A Delsarte–Yudin test of 8 mutually unbiased bases in dimension 8 as a ground state of exp(−2r²) on ℂP⁷

N = 64 pure states of a system with 8 levels act as classical particles. Unit vectors x and y have the distance r = √(1 − |⟨x,y⟩|²). The energy E sums exp(−2r²) over all 2016 pairs, and E₀ is its minimum. The candidate is 8 of the 9 mutually unbiased bases that are known to exist here.

Bounds are rounded outwards (lower ones down, upper ones up). Unlike other decimals, differences from a bound (also as percentages) use its printed value.

A vector is orthogonal to the 7 others of its basis, and has squared overlap 1/8 with the 56 in other bases.

With t = |⟨x,y⟩|², a pair has f(t) = exp(2t − 2). The zonal polynomials of ℂP⁷ are P₁ = (8t − 1)/7, P₂ = (45t² − 18t + 1)/28, P₃ = (220t³ − 165t² + 30t − 1)/84, … Decimals are calculated from unrounded values, and then rounded.
t | partners n | f | P₁ | P₂ | P₃
0 | 7 | 0.135335 | −1/7 | 1/28 | −1/84
1/8 | 56 | 0.173774 | 0 | −5/256 | 11/1536
So E/N = ½ Σ n f = 5.33934. The candidate's structure factors S_k = 1 + Σ n P_k are S₁ = 0, S₂ = 5/32, S₃ = 253/192, so it's a 1-design. Any configuration's S_k are sums of squares, and for h = Σ c_k P_k,
2E/N = 64c₀ − h(1) + Σ n (f − h) + Σ_(k≥1) c_k S_k.
A bound needs h ≤ f and c₁, c₂, … ≥ 0.

Interpolating f at its own 0, 1/8, 1/8 gives Newton coefficients 0.135335, 0.307509, 0.320309, and h = 0.177667 + 0.346145 P₁ + 0.199303 P₂. It proves E₀/N ≥ 5.3237, and misses the candidate by (c₂S₂)/2 ≈ 0.0156.

With S₁ = 0 the 63 partners have the mean t = 1/9, so Jensen's inequality suggests a tangent there. At t = 1/9, f = 0.169013 and f′ = 0.338027, so the tangent is h = 0.173708 + 0.295773 P₁. The slack f − h = (t − 1/9)² f⁽²⁾(ξ)/2 is nonnegative, like every derivative of f. Hence E₀/N ≥ (64c₀ − h(1))/2 ≈ (64 × 0.173708 − 0.469481)/2, and
5.3239 ≤ E₀/N ≤ 5.3394.

These bounds differ by 0.0155, which is 5.5% of the 0.284 saved over random positions. Of the slack, 88.1% comes from t = 0 and 11.9% from t = 1/8. The candidate is not a ground state: numerical descent reaches a verified E/N ≤ 5.3312, which is below the candidate's E/N by 0.00814, or 53% of the gap. So 5.3239 ≤ E₀/N ≤ 5.3312.